Bounds on Li₂He⁶⁺ (isosceles triangle with apex angle 45°, R = 1 bohr) carried over from other molecules

Two electrons move in the continuum around fixed nuclei: Li(1) and Li(2) are each a distance R from He, at an angle of 45°, where R = 1. In atomic units Ĥ = h₁ + h₂ + 1/r₁₂, with h = −∇²/2 − 3/r_Li(1) − 2/r_He − 3/r_Li(2). Energies omit the nuclear repulsion, 9/0.7654 + 2·6/1 ≈ 23.759. The point group is C2v, with Li(1) at (0, 0.38, −0.23), He at (0, 0, 0.69) and Li(2) at (0, −0.38, −0.23). How well do certified results for other charges and sizes bound the energy E of its lowest singlet and triplet, with no new integral?

Bounds are rounded outwards (lower ones down, upper ones up), with L/κ and its weighted sum rounded down and the cost of missing charge up. Percentages come from the printed numbers.

Let another molecule have the certified lower bound L, and fit on some of these centres when enlarged κ times. Scaling gives κT − ΣZ/r + 1/r₁₂ ≥ L/κ with its charges Z, where T is the kinetic energy. Averaging over equivalent placings shares those charges out. From a library of solved molecules of comparable charge and size, a linear program picks some, with weights w that use no more repulsion than Ĥ has (Σw ≤ 1), and leave a share t = 1 − Σwκ ≥ 0 of T. If charges totalling z are missing once w is rounded down, they and tT are bounded like a hydrogenic atom, which costs z²/t for singlets and 5z²/(8t) for triplets. Then E is at least Σ wL/κ less that cost. Each row names a molecule, its charges and the centres that it is put on, and κ is the first two centres' distance here over that in the molecule (rounded up if irrational).

singlets of diatomics | L | κ | Z at Li(1) | Z at He | L/κ | w
Li₂⁴⁺ (3, 3) on Li(1), He | −13.512 | 1/1.25 = 0.8 | 1.5 | 3 | −16.890 | 0.166
Be₂⁶⁺ (4, 4) on Li(1), Li(2) | −26.344 | 0.765367/0.8 ≈ 0.95671 | 4 | 0 | −27.537 | 0.291
Be₂⁶⁺ (4, 4) on Li(1), He | −23.854 | 1/1 = 1 | 2 | 4 | −23.854 | 0.374
B₂⁸⁺ (5, 5) on Li(1), Li(2) | −43.009 | 0.765367/0.6 ≈ 1.27562 | 5 | 0 | −33.717 | 0.166
weighted sum |  | 0.99695553 | 2.991 | 1.994 | −25.3355 | 0.997

With z = 2·0.009 + 0.006 and t = 0.00304447, E ≥ −25.3355 − 0.1892 = −25.5247.

singlets of up to three centres | L | κ | Z at Li(1) | Z at He | L/κ | w
He₃⁴⁺ (2, 2, 2) on Li(1), He, Li(2) | −11.496 | 1/1.25 = 0.8 | 2 | 2 | −14.370 | 0.351
Li₃⁷⁺ (3, 3, 3) on Li(1), He, Li(2) | −27.411 | 1/0.8 = 1.25 | 3 | 3 | −21.929 | 0.432
Be₂⁶⁺ (4, 4) on Li(1), Li(2) | −23.854 | 0.765367/1 ≈ 0.76537 | 4 | 0 | −31.167 | 0.148
C₂¹⁰⁺ (6, 6) on Li(1), Li(2) | −50.861 | 0.765367/0.8 ≈ 0.95671 | 6 | 0 | −53.163 | 0.067
weighted sum |  | 0.99817433 | 2.992 | 1.998 | −22.6919 | 0.998

With z = 2·0.008 + 0.002 and t = 0.00182567, E ≥ −22.6919 − 0.1775 = −22.8694. From above, the library's best singlet trial function for this shape, that of Li₂H⁵⁺ (3, 1, 3) on Li(1), He, Li(2), with κ = 1, has T ≤ 9.109, 1/r₁₂ ≤ 1.649 and Σ1/r ≥ 4.597 at Li(1)/Li(2) and 2.160 at He, so E ≤ 9.109 + (1.649 − 6·4.597 − 2·2.160) ≤ −21.144.

triplets of diatomics | L | κ | Z at Li(1) | Z at He | L/κ | w
Li₂⁴⁺ (3, 3) on Li(1), He | −12.860 | 1/1.25 = 0.8 | 1.5 | 3 | −16.075 | 0.166
Be₂⁶⁺ (4, 4) on Li(1), Li(2) | −24.146 | 0.765367/0.8 ≈ 0.95671 | 4 | 0 | −25.239 | 0.291
Be₂⁶⁺ (4, 4) on Li(1), He | −22.842 | 1/1 = 1 | 2 | 4 | −22.842 | 0.374
B₂⁸⁺ (5, 5) on Li(1), Li(2) | −38.708 | 0.765367/0.6 ≈ 1.27562 | 5 | 0 | −30.345 | 0.166
weighted sum |  | 0.99695553 | 2.991 | 1.994 | −23.5932 | 0.997

With z = 2·0.009 + 0.006 and t = 0.00304447, E ≥ −23.5932 − 0.1183 = −23.7115.

triplets of up to three centres | L | κ | Z at Li(1) | Z at He | L/κ | w
He₃⁴⁺ (2, 2, 2) on Li(1), He, Li(2) | −10.101 | 1/1.25 = 0.8 | 2 | 2 | −12.627 | 0.351
Li₃⁷⁺ (3, 3, 3) on Li(1), He, Li(2) | −23.730 | 1/0.8 = 1.25 | 3 | 3 | −18.984 | 0.432
Be₂⁶⁺ (4, 4) on Li(1), Li(2) | −22.842 | 0.765367/1 ≈ 0.76537 | 4 | 0 | −29.845 | 0.148
C₂¹⁰⁺ (6, 6) on Li(1), Li(2) | −49.728 | 0.765367/0.8 ≈ 0.95671 | 6 | 0 | −51.979 | 0.067
weighted sum |  | 0.99817433 | 2.992 | 1.998 | −20.5329 | 0.998

With z = 2·0.008 + 0.002 and t = 0.00182567, E ≥ −20.5329 − 0.1110 = −20.6439. From above, the library's best triplet trial function for this shape, that of Li₂H⁵⁺ (3, 1, 3) on Li(1), He, Li(2), with κ = 1, has T ≤ 11.620, 1/r₁₂ ≤ 1.101 and Σ1/r ≥ 4.507 at Li(1)/Li(2) and 2.017 at He, so E ≤ 11.620 + (1.101 − 6·4.507 − 2·2.017) ≤ −18.355.

Solving this system directly shows the losses. In brackets is each bound's distance from the direct upper bound, relative to the ionization energy (the ion's ground energy, from a separate trial function, less this level's upper bound: −11.480 + 21.231 = 9.751 for ¹A₁, −11.480 + 18.410 = 6.930 for ³B₂):

spin | direct enclosure | direct, without electron repulsion | carried lower bounds | carried upper bound
singlet | [−21.2312815, −21.2312587] | −22.962 (18%) | −25.5247 (44%), −22.8694 (17%) | −21.144 (0.89%)
triplet | [−18.4100528, −18.4100128] | −19.544 (16%) | −23.7115 (77%), −20.6439 (32%) | −18.355 (0.79%)

The carried bounds alone put the triplet at least 0.5001 above the singlet.